A Delsarte–Yudin test of the axes through an eigenspace embedding of the large Witt graph as a ground state of exp(−2r²) on ℝP²²

N = 759 undirected axes in ℝ²³ act as classical particles. Two at an angle θ have the distance r = sin θ. The energy E sums exp(−2r²) over all 287661 pairs, and E₀ is its minimum. The candidate is the axes through the vertices of the large Witt graph, which is distance-regular with intersection array {30, 28, 24; 1, 3, 15}, projected on the eigenspace −15 of its adjacency matrix and normalized.

Bounds are rounded outwards (lower ones down, upper ones up). Unlike other decimals, differences from a bound (also as percentages) use its printed value, and shares of the slack are rounded so that they add up.

A vertex has 30, 280, 448 others at graph distances 1, 2, 3. The eigenvalue equation for the inner products t_i at distance i reads 30t₁ = −15, 1 + t₁ + 28t₂ = −15t₁, 3t₁ + 3t₂ + 24t₃ = −15t₂, so they are −1/2, 1/4, −1/8. Their squares sum to 33 over all vertices, which confirms the dimension 759/33 = 23. For axes these inner products are squared.

With t = cos²θ, a pair has f(t) = exp(2t − 2). The zonal polynomials of ℝP²² are P₁ = (23t − 1)/22, P₂ = (225t² − 50t + 1)/176, P₃ = (8091t³ − 3915t² + 405t − 5)/4576, P₄ = (49445t⁴ − 39556t³ + 8990t² − 580t + 5)/18304, P₅ = (164021t⁵ − 189255t⁴ + 71610t³ − 10230t² + 465t − 3)/36608, … Decimals are calculated from unrounded values, and then rounded.
t | partners n | f | P₁ | P₂ | P₃ | P₄ | P₅
1/64 | 448 | 0.13963129 | −41/1408 | 1121/720896 | 8.8107×10⁻⁵ | −0.00011012 | 5.5455×10⁻⁵
1/16 | 280 | 0.15335497 | 7/352 | −29/4096 | 0.0015286 | −0.00027511 | 2.3303×10⁻⁵
1/4 | 30 | 0.22313016 | 19/88 | 41/2816 | −1409/292864 | −779/4685824 | 0.00037371
So E/N = ½ Σ n f = 56.09406. The candidate's structure factors S_k = 1 + Σ n P_k are S₁ = 0, S₂ = 1701/11264, S₃ = 1.3231, S₄ = 0.86865, S₅ = 1.0426, so it's a 1-design. Any configuration's S_k are sums of squares, and for h = Σ c_k P_k,
2E/N = 759c₀ − h(1) + Σ n (f − h) + Σ_(k≥1) c_k S_k.
A bound needs h ≤ f and c₁, c₂, … ≥ 0.

Interpolating f at its own 1/64, 1/64, 1/16, 1/16, 1/4, 1/4 gives Newton coefficients 0.13963129, 0.27926257, 0.28819796, 0.19515265, 0.10641685, 0.045047072, and h = 0.14871386 + 0.3280777 P₁ + 0.29734128 P₂ + 0.15443113 P₃ + 0.051861222 P₄ + 0.010054098 P₅. It proves E₀/N ≥ 55.9416, and misses the candidate by (c₂S₂ + c₃S₃ + c₄S₄ + c₅S₅)/2 ≈ 0.152.

In an ideal 2-design, the 758 partners would have Σt = 32, Σt² = 74/25. Radau quadrature puts them at 0 and the root of 400t − 37, that is at 0, 0.0925, with weights 412.05, 345.95. Let h touch f nearby. The divided differences of f at 0, 1/10, 1/10 are
order 0: 0.13533528, 0.16529889, 0.16529889
order 1: 0.29963605, 0.33059778
order 2: 0.30961727
Newton's products expand as
t = 1/23 + (22/23) P₁
t(t − 1/10) = 1/1150 + (121/1035) P₁ + (176/225) P₂
So h = 0.14863217 + 0.3228052 P₁ + 0.24218951 P₂. The slack f − h = t(t − 1/10)² f⁽³⁾(ξ)/6 is nonnegative, like every derivative of f. Hence E₀/N ≥ (759c₀ − h(1))/2 ≈ (759 × 0.14863217 − 0.7136269)/2, and
56.0490 ≤ E₀/N ≤ 56.0941.

These bounds differ by 0.0451, which is 17% of the 0.269 saved over random positions. Of the slack, 11.2% comes from t = 1/64, 5.6% from t = 1/16, 42.5% from t = 1/4 and 40.7% from S₂.

Lower degrees give 55.81 (degree 1, contacts at 0.042).